He⁺ in a spherical cavity with a screening cloud: hypervirial bounds

In atomic units, H = −½∇² − 2/r + 1.5 − 0.125r² acts in the 3D continuum region r < 2, with ψ = 0 at r = 2. The terms after the first two are the potential of a uniform cloud of charge −2 that fills the ball. Use moments of the density to locate E, the lowest level with ℓ = 0, and its force on the wall at r = R = 2, meaning −∂E/∂R at fixed potential. Levels are counted within that sector.

Bounds, including intermediate ones, are rounded outwards (lower ones down, upper ones up). Gaps come from the printed numbers.

With r = 2x and e = 8E, u = r × (radial function) obeys −u″ + Qu = eu, where Q = −8/x + 12 − 4x². Let ∫u² dx = 1 and w = u′(1)². For g(0) = 0, the commutator with g∂ + ∂g gives ⟨Dg⟩ = g(1)w, where Dg = ½g‴ + 2(e − Q)g′ − Q′g. So
  g = x: w = 2e + 8⟨1/x⟩ − 24 + 16⟨x²⟩
  g = x²: w = 4e⟨x⟩ + 24 − 48⟨x⟩ + 24⟨x³⟩
  g = x³: w = 6e⟨x²⟩ + 3 + 40⟨x⟩ − 72⟨x²⟩ + 32⟨x⁴⟩
  g = x⁴: w = 8e⟨x³⟩ + 12⟨x⟩ + 56⟨x²⟩ − 96⟨x³⟩ + 40⟨x⁵⟩
  g = x⁵: w = 10e⟨x⁴⟩ + 30⟨x²⟩ + 72⟨x³⟩ − 120⟨x⁴⟩ + 48⟨x⁶⟩
  g = x⁶: w = 12e⟨x⁵⟩ + 60⟨x³⟩ + 88⟨x⁴⟩ − 144⟨x⁵⟩ + 56⟨x⁷⟩
  g = x⁷: w = 14e⟨x⁶⟩ + 105⟨x⁴⟩ + 104⟨x⁵⟩ − 168⟨x⁶⟩ + 64⟨x⁸⟩
  g = x⁸: w = 16e⟨x⁷⟩ + 168⟨x⁵⟩ + 120⟨x⁶⟩ − 192⟨x⁷⟩ + 72⟨x⁹⟩
If Dg > 0 inside and g(1) ≤ 0, the two sides have opposite signs, so no level has that e. Dg is linear in e, so checking two energies excludes all between. The windows below are placed knowing the levels, from local-energy bounds.

The terms 1.5 − 0.125r² are at least 1. Removing the wall at r = 2 lowers every level, to the Coulomb level n = 1, so E ≥ −2²/(2·1²) + 1 = −1.000. The search therefore starts at e = −8.

g = 6x − 126x² + 625x³ − 1588x⁴ + 2376x⁵ − 2115x⁶ + 1034x⁷ − 212x⁸ has g(1) = 0 and
  x·Dg = e(12x − 504x² + 3750x³ − 12704x⁴ + 23760x⁵ − 25380x⁶ + 14476x⁷ − 3392x⁸) + 48 − 1293x + 11992x² − 62552x³ + 193596x⁴ − 342670x⁵ + 312960x⁶ − 85104x⁷ − 77736x⁸ + 66176x⁹ − 15264x¹⁰.
At e = −8 that is 48 − 1389x + 16024x² − 92552x³ + 295228x⁴ − 532750x⁵ + 516000x⁶ − 200912x⁷ − 50600x⁸ + 66176x⁹ − 15264x¹⁰, which stays above 1.3 on 0 < x < 1, coming closest near x = 0.32.
At e = −7 that is 48 − 1377x + 15520x² − 88802x³ + 282524x⁴ − 508990x⁵ + 490620x⁶ − 186436x⁷ − 53992x⁸ + 66176x⁹ − 15264x¹⁰, which stays above 0.099 on 0 < x < 1, coming closest near x = 0.12.
This excludes −8 ≤ e ≤ −7.

g = x − 42x² + 268x³ − 743x⁴ + 1131x⁵ − 999x⁶ + 482x⁷ − 98x⁸ has g(1) = 0 and
  x·Dg = e(2x − 168x² + 1608x³ − 5944x⁴ + 11310x⁵ − 11988x⁶ + 6748x⁷ − 1568x⁸) + 8 − 228x + 3820x² − 26958x³ + 91812x⁴ − 164446x⁵ + 147800x⁶ − 38448x⁷ − 37128x⁸ + 30848x⁹ − 7056x¹⁰.
At e = 4 that is 8 − 220x + 3148x² − 20526x³ + 68036x⁴ − 119206x⁵ + 99848x⁶ − 11456x⁷ − 43400x⁸ + 30848x⁹ − 7056x¹⁰, which stays above 0.069 on 0 < x < 1, coming closest near x = 0.36.
At e = 7 that is 8 − 214x + 2644x² − 15702x³ + 50204x⁴ − 85276x⁵ + 63884x⁶ + 8788x⁷ − 48104x⁸ + 30848x⁹ − 7056x¹⁰, which stays above 1 on 0 < x < 1, coming closest near x = 0.66.
This excludes 4 ≤ e ≤ 7.

Local-energy bounds show that the lowest level is the only one between e = −7 and 4, with the next Δ ≈ 28.1 higher. For each degree of g, linear programs extend chains of excluded windows inwards from those two values until the steps become small, each aimed part of the way to the known level and checked exactly. On what is left, any g with g(1) = 1 puts w between the extremes of Dg.
degree | new windows | e ≥ | e ≤ | gap/Δ | w ≥ | w ≤ | seconds
4 | 0 | −7 | 4 | 0.39 | 0 | 14 | 0.06
6 | 0 | −7 | 4 | 0.39 | 1 | 13 | 0.08
8 | 5 | −6.7 | 2.4 | 0.32 | 2.5 | 10.0 | 0.2
10 | 13 | −5.2 | −1.9 | 0.12 | 3.2 | 5.4 | 0.4
12 | 20 | −4.7 | −3.3 | 0.050 | 3.50 | 4.29 | 0.6
14 | 16 | −4.44 | −3.58 | 0.031 | 3.61 | 4.12 | 0.6
16 | 9 | −4.42 | −3.73 | 0.025 | 3.61 | 4.03 | 0.6
The best of these give −0.553 ≤ E ≤ −0.466, and the force w/(2R³) = w/16 lies between 0.225 and 0.252.

The eigenfunction has e ≈ −4.043, ⟨1/x⟩ ≈ 4.196, ⟨x⟩ ≈ 0.3420 and ⟨x²⟩ ≈ 0.1474 (uncertified), so the first relation reads w ≈ −8.086 + 33.568 − 24.000 + 2.358 ≈ 3.84.